A wire network of nine cells at flux 1/2 per square

· · 1 2 ·
· 3 3 · ·
4 4 5 5 ·
4 · 6 7 8
· · 9 · ·

Equal digits mark the unit squares of one cell, and thin wires follow the cells' outlines. With f = 1/2 flux quanta per square, bound the lowest eigenvalue λ of (−i d/ds − a)², where a is the vector potential along a wire and junctions are Kirchhoff. In a superconductor, λ sets the Little–Parks shift of Tc.

Bounds are rounded outwards (lower ones down, upper ones up). Percentages come from the printed bounds.

From the picture's lower left corner, the junctions are at A(3, 5), B(2, 4), C(3, 4), D(1, 3), E(2, 3), F(3, 3), G(2, 2), H(3, 2), I(4, 2), J(2, 1), K(3, 1), L(4, 1). A ring of length P whose flux is δ from an integer costs at least (2πδ/P)². Share out each wire's kinetic energy among rings:

cells enclosed | wires | P | flux | level | share | share×level ≥
1 | AB AC BC | 4 | 1/2 | π²/16 | 1/4 | 0.154
2 | AC AC′ | 4 | 1/2 | π²/16 | 1/4 | 0.154
4 | DE DG EG | 8 | 3/2 | π²/64 | 1/2 | 0.077
6 | GH GJ HK JK | 4 | 1/2 | π²/16 | 1/4 | 0.154
7 | HI HK IL KL | 4 | 1/2 | π²/16 | 1/4 | 0.154
8 | IL IL′ | 4 | 1/2 | π²/16 | 1/4 | 0.154
9 | JK JK′ | 4 | 1/2 | π²/16 | 1/4 | 0.154
1, 3 | AB AC BD CF DE EF | 8 | 3/2 | π²/64 | 1/2 | 0.077
5, 6 | EF EG FI GJ HI HK JK | 8 | 3/2 | π²/64 | 1/4 | 0.038
5, 7 | EF EG FI GH HK IL KL | 8 | 3/2 | π²/64 | 1/4 | 0.038
3, 4, 5 | BC BD CF DG FI GH HI | 14 | 7/2 | π²/196 | 1/2 | 0.025

No wire's shares may exceed 1 in all, and each wire collects share×level from every ring through it. The phase θ is for later.

wire | cells beside it | ℓ | θ = 2πf∫x dy | share used | cost per probability
AB | 1 | 2 | −2π | 3/4 | 0.154 + 0.077 = 0.231
AC | 1, 2 | 1 | −3π | 1 | 0.154 + 0.154 + 0.077 = 0.385
AC′ | 2 | 3 | −4π | 1/4 | 0.154
BC | 1, 3 | 1 | 0 | 3/4 | 0.154 + 0.025 = 0.179
BD | 3 | 2 | −π | 1 | 0.077 + 0.025 = 0.102
CF | 3 | 1 | −3π | 1 | 0.077 + 0.025 = 0.102
DE | 3, 4 | 1 | 0 | 1 | 0.077 + 0.077 = 0.154
DG | 4 | 6 | π | 1 | 0.077 + 0.025 = 0.102
EF | 3, 5 | 1 | 0 | 1 | 0.077 + 0.038 + 0.038 = 0.153
EG | 4, 5 | 1 | −2π | 1 | 0.077 + 0.038 + 0.038 = 0.153
FI | 5 | 2 | −4π | 1 | 0.038 + 0.038 + 0.025 = 0.101
GH | 5, 6 | 1 | 0 | 1 | 0.154 + 0.038 + 0.025 = 0.217
GJ | 6 | 1 | −2π | 1/2 | 0.154 + 0.038 = 0.192
HI | 5, 7 | 1 | 0 | 1 | 0.154 + 0.038 + 0.025 = 0.217
HK | 6, 7 | 1 | −3π | 1 | 0.154 + 0.154 + 0.038 + 0.038 = 0.384
IL | 7, 8 | 1 | −4π | 3/4 | 0.154 + 0.154 + 0.038 = 0.346
IL′ | 8 | 3 | −5π | 1/4 | 0.154
JK | 6, 9 | 1 | 0 | 3/4 | 0.154 + 0.154 + 0.038 = 0.346
JK′ | 9 | 3 | π | 1/4 | 0.154
KL | 7 | 1 | 0 | 1/2 | 0.154 + 0.038 = 0.192

The cheapest wire bounds the whole, so λ ≥ 0.101, set by FI. From above, London's trial state has constant modulus. If its phase winds (0, 1, 1, 2, 1, 0, 1, 0, 1) times around the cells, its loop currents 2πj obey Kirchhoff's equations, with lengths as resistances and winding − flux as the source:

4j₁ − j₂ − j₃ = −1/2
−j₁ + 4j₂ = 1 − 1/2
−j₁ + 6j₃ − j₄ − j₅ = 1 − 1
−j₃ + 8j₄ − j₅ = 2 − 3/2
−j₃ − j₄ + 6j₅ − j₆ − j₇ = 1 − 1
−j₅ + 4j₆ − j₇ − j₉ = −1/2
−j₅ − j₆ + 4j₇ − j₈ = 1 − 1/2
−j₇ + 4j₈ = −1/2
−j₆ + 4j₉ = 1 − 1/2

Thus j ≈ (−0.1012, 0.0997, −0.0044, 0.0633, 0.0112, −0.0749, 0.0830, −0.1042, 0.1063), and Σj×(right side) ≈ 0.3163. Times 4π², over the total length 34, this gives λ ≤ 0.3673. The windings (0, 1, 1, 1, 1, 0, 1, 0, 1) give the next-lowest value, 0.3739.

Solving on each wire gives an exact count. The levels below k² number Σ⌊kℓ/π⌋ plus the negative pivots of the Hermitian matrix with diagonal Σ cot kℓ and off-diagonals −Σexp(iθ)/sin kℓ.

Here every kℓ is below π, so only the pivots count.

k | pivots, A to L | count
0.4086 | 3.61, 3.67, 5.65, 1.43, 2.49, 0.520, 3.09, 4.88, 1.04, 1.11, 4.93, 1.14 | 0
0.4087 | 3.61, 3.66, 5.65, 1.43, 2.48, 0.506, 3.03, 4.83, 0.863, 0.521, 3.67, −5.47 | 1

The count gives 0.166953 ≤ λ ≤ 0.167036. The rings reach 60% of that upper bound, and London's exceeds it by 120%.

The three methods at this and other fields:

flux f | rings' bound, best shares | λ | London's bound | windings
1/12 | 0.0297 | 0.0606 to 0.0607 | 0.0622 | (0, 0, 0, 0, 0, 0, 0, 0, 0)
1/6 | 0.0882 | 0.147 to 0.148 | 0.184 | (0, 0, 0, 0, 1, 0, 0, 0, 0)
1/4 | 0.0503 | 0.142 to 0.143 | 0.249 | (0, 0, 0, 1, 1, 0, 0, 0, 0)
1/3 | 0.0304 | 0.119 to 0.120 | 0.309 | (0, 0, 1, 1, 1, 0, 0, 0, 0)
5/12 | 0.0503 | 0.129 to 0.130 | 0.359 | (0, 1, 1, 1, 1, 0, 1, 0, 0)
1/2 | 0.102 | 0.166953 to 0.167036 | 0.368 | (0, 1, 1, 2, 1, 0, 1, 0, 1)